A quadrilateral in the magnetic field B = 5

The vertices are (0, 0), (3, 0), (4, 1) and (1, 2). Bound the lowest eigenvalue λ₁ of the continuum (−i∇ − A)², with curl A = B and hard walls.

Bounds, including that on |A|, are rounded outwards (lower ones down, upper ones up). Percentages come from the printed bounds.

The flux is 5×5/2π = 3.98 quanta. Take A = B(−0.7y + 0.6, 0.3x − 0.4).

corner | A/B | squared
(0, 0) | (0.6, −0.4) | 0.52
(3, 0) | (0.6, 0.5) | 0.61
(4, 1) | (−0.1, 0.8) | 0.65
(1, 2) | (−0.8, −0.1) | 0.65

So |A| ≤ 0.807B, and by the triangle inequality no √λₙ moves faster than 0.807 per unit of B. If the bound so carried for level n exceeds Ritz value n − 1, Lehmann–Goerisch restores tight lower bounds below n. Each step thus spends at least one level. At B = 0, where Lehmann–Goerisch starts the chain from Liu's bound on a higher level, 4.7895 ≤ λ₁ ≤ 4.7896. Each row carries one bound to the next field, checks it against the Ritz value below it, and encloses λ₁ there.

at the old B | new B | carried bound | Ritz | λ₁
λ₂₉ ≥ 89.15 | 0.05 | (√89.15 − 0.04035)² ≥ 88.38 | λ₂₈ ≤ 87.06 | 4.789 to 4.790
λ₂₇ ≥ 82.86 | 0.1 | (√82.86 − 0.04035)² ≥ 82.12 | λ₂₆ ≤ 79.84 | 4.790 to 4.791
λ₂₃ ≥ 73.27 | 0.15 | (√73.27 − 0.04035)² ≥ 72.58 | λ₂₂ ≤ 70.86 | 4.791 to 4.792
λ₂₂ ≥ 69.58 | 0.2 | (√69.58 − 0.04035)² ≥ 68.90 | λ₂₁ ≤ 66.84 | 4.792 to 4.793
λ₂₁ ≥ 65.85 | 0.25 | (√65.85 − 0.04035)² ≥ 65.19 | λ₂₀ ≤ 62.71 | 4.793 to 4.794
λ₁₈ ≥ 59.78 | 0.55 | (√59.78 − 0.2421)² ≥ 56.09 | λ₁₇ ≤ 54.77 | 4.809 to 4.810
λ₁₇ ≥ 54.29 | 0.8 | (√54.29 − 0.20175)² ≥ 51.35 | λ₁₆ ≤ 50.22 | 4.831 to 4.832
λ₁₄ ≥ 48.24 | 1.1 | (√48.24 − 0.2421)² ≥ 44.93 | λ₁₃ ≤ 44.28 | 4.869 to 4.870
λ₁₃ ≥ 44.07 | 1.45 | (√44.07 − 0.28245)² ≥ 40.39 | λ₁₂ ≤ 39.78 | 4.927 to 4.928
λ₁₂ ≥ 39.59 | 1.55 | (√39.59 − 0.0807)² ≥ 38.58 | λ₁₁ ≤ 38.08 | 4.947 to 4.948
λ₁₁ ≥ 37.86 | 1.8 | (√37.86 − 0.20175)² ≥ 35.41 | λ₁₀ ≤ 34.93 | 5.001 to 5.002
λ₁₀ ≥ 34.80 | 2.15 | (√34.80 − 0.28245)² ≥ 31.54 | λ₉ ≤ 31.25 | 5.091 to 5.092
λ₉ ≥ 31.15 | 2.4 | (√31.15 − 0.20175)² ≥ 28.93 | λ₈ ≤ 28.66 | 5.164 to 5.165
λ₈ ≥ 28.54 | 2.7 | (√28.54 − 0.2421)² ≥ 26.01 | λ₇ ≤ 25.89 | 5.262 to 5.263
λ₇ ≥ 25.71 | 3.1 | (√25.71 − 0.3228)² ≥ 22.54 | λ₆ ≤ 22.16 | 5.410 to 5.411
λ₆ ≥ 22.13 | 3.5 | (√22.13 − 0.3228)² ≥ 19.19 | λ₅ ≤ 18.99 | 5.576 to 5.577
λ₅ ≥ 18.96 | 3.8 | (√18.96 − 0.2421)² ≥ 16.91 | λ₄ ≤ 16.59 | 5.712 to 5.713
λ₄ ≥ 16.57 | 4.5 | (√16.57 − 0.5649)² ≥ 12.29 | λ₃ ≤ 12.07 | 6.069 to 6.070
λ₃ ≥ 12.05 | 5 | (√12.05 − 0.4035)² ≥ 9.411 | λ₂ ≤ 8.624 | 6.35418 to 6.35425

After 19 steps with 491 quintic functions (6.1 s), 6.35418 ≤ λ₁ ≤ 6.35425, a width of 0.0045% of the magnetic shift, which is about 6.35425 − 4.7895 = 1.56475. Also 8.622 ≤ λ₂ ≤ 8.624. The Landau bound λ₁ ≥ B reaches 79% of λ₁, and the diamagnetic bound, which is the field-free 4.7895, reaches 75%. Uncertified, the field-free state has the position covariance C ≈ [0.255, −0.0147; −0.0147, 0.0962], so its shift B² det C/tr C ≈ 1.73 in the best linear gauge is 1.11 times the true one.